Ten impenetrable particles of unequal masses

Point particles of masses 1, 2, 4, 1, 3, 6, 3, 2, 6 and 3 keep that order in a hard box of length 1. H = −Σ(1/mᵢ)∂ᵢ², and ψ vanishes at every contact, so this is a billiard in a 10-simplex. Bound its ground energy E, in units of π².

Bounds are rounded outwards (lower ones down, upper ones up). Percentages come from the printed bounds.

Equal masses m are free fermions with E = 385/m, and adding mass lowers E, so 385/6 ≤ E ≤ 385.

Let s₀, …, s₁₀ be the gaps. Their product φ is positive, and its local energy Hφ/φ, whose minimum is a lower bound (Barta), is 2/(s₀s₁) + 1/(s₁s₂) + 1/(2s₂s₃) + 2/(s₃s₄) + 2/(3s₄s₅) + 1/(3s₅s₆) + 2/(3s₆s₇) + 1/(s₇s₈) + 1/(3s₈s₉) + 2/(3s₉s₁₀). Apply AM–GM with the weights (8, 4, 3, 7, 4, 3, 4, 5, 2, 6)/46. The resulting monomial is least at s = (8, 12, 7, 10, 11, 7, 7, 9, 7, 8, 6)/92, so π²E ≥ 8×46³/(6⁶·7³⁵·8²⁸·9⁹·10¹⁵·11¹¹·12²⁵·18⁹)^(1/46), or E ≥ 102.0.

Dropping the kinetic energy of every (k + 1)-th particle turns it into a wall that may stand anywhere. A block between walls costs e/length², and by Hölder the blocks together cost at least (Σ∛e)³. Unequal blocks are triangles and tetrahedra, certified by finite elements. Their e and all cube roots are rounded down.

k | frozen particles | blocks' masses and e | cost
1 | 1, 3, 5, 7, 9 | (2) 1/2; (1) 1; (6) 1/6; (2) 1/2; (3) 1/3 | (0.793 + 1 + 0.550 + 0.793 + 0.693)³ ≥ 56.13
1 | 2, 4, 6, 8, 10 | (1) 1; (4) 1/4; (3) 1/3; (3) 1/3; (6) 1/6 | (1 + 0.629 + 0.693 + 0.693 + 0.550)³ ≥ 45.30
2 | 1, 4, 7, 10 | (2, 4) 1.821; (3, 6) 1.214; (2, 6) 1.555 | (1.221 + 1.066 + 1.158)³ ≥ 40.88
2 | 2, 5, 8 | (1) 1; (4, 1) 2.812; (6, 3) 1.214; (6, 3) 1.214 | (1 + 1.411 + 1.066 + 1.066)³ ≥ 93.76
2 | 3, 6, 9 | (1, 2) 3.643; (1, 3) 3.111; (3, 2) 2.062; (3) 1/3 | (1.538 + 1.459 + 1.272 + 0.693)³ ≥ 122.1
3 | 1, 5, 9 | (2, 4, 1) 7.895; (6, 3, 2) 4.415; (3) 1/3 | (1.991 + 1.640 + 0.693)³ ≥ 80.84
3 | 2, 6, 10 | (1) 1; (4, 1, 3) 6.515; (3, 2, 6) 4.358 | (1 + 1.867 + 1.633)³ ≥ 91.12
3 | 3, 7 | (1, 2) 3.643; (1, 3, 6) 6.090; (2, 6, 3) 4.622 | (1.538 + 1.826 + 1.665)³ ≥ 127.1
3 | 4, 8 | (1, 2, 4) 7.518; (3, 6, 3) 3.907; (6, 3) 1.214 | (1.958 + 1.575 + 1.066)³ ≥ 97.27

Each particle moves in k of its k + 1 rows, so E ≥ 56.13 + 45.30 ≥ 101.4, E ≥ (40.88 + 93.76 + 122.1)/2 ≥ 128.3 and E ≥ (80.84 + 91.12 + 127.1 + 97.27)/3 ≥ 132.1. From above, try Πsᵃ, with a power a for each gap.

gap | adjacent Σ1/m | a | Σ(1/m)/(2a − 1) | mean s
s₀ | 1 | 3/2 | 1/2 | 4/43.5 = 0.092
s₁ | 1 + 1/2 = 3/2 | 7/4 | 3/5 | 4.5/43.5 = 0.103
s₂ | 1/2 + 1/4 = 3/4 | 3/2 | 3/8 | 4/43.5 = 0.092
s₃ | 1/4 + 1 = 5/4 | 7/4 | 1/2 | 4.5/43.5 = 0.103
s₄ | 1 + 1/3 = 4/3 | 7/4 | 8/15 | 4.5/43.5 = 0.103
s₅ | 1/3 + 1/6 = 1/2 | 5/4 | 1/3 | 3.5/43.5 = 0.080
s₆ | 1/6 + 1/3 = 1/2 | 5/4 | 1/3 | 3.5/43.5 = 0.080
s₇ | 1/3 + 1/2 = 5/6 | 3/2 | 5/12 | 4/43.5 = 0.092
s₈ | 1/2 + 1/6 = 2/3 | 3/2 | 1/3 | 4/43.5 = 0.092
s₉ | 1/6 + 1/3 = 1/2 | 5/4 | 1/3 | 3.5/43.5 = 0.080
s₁₀ | 1/3 | 5/4 | 2/9 | 3.5/43.5 = 0.080

With Σ(2a + 1) = 43.5 and the fourth column's sum, Dirichlet's integral gives π²E ≤ 42.5×41.5×(1613/360)/4. A polynomial factor improves on it:

degree | terms | E ≤ | excess over 132.1 | time
0 | 1 | 200.2 | 52% | 7 ms
1 | 11 | 196.7 | 49% | 8 ms
2 | 66 | 181.9 | 38% | 10 ms
3 | 286 | 177.5 | 34% | 0.2 s

So 132.1 ≤ E ≤ 177.5, where the lower bound is that of k = 3. The last trial state has the mean gaps (0.098, 0.113, 0.091, 0.107, 0.109, 0.079, 0.078, 0.092, 0.086, 0.078, 0.069).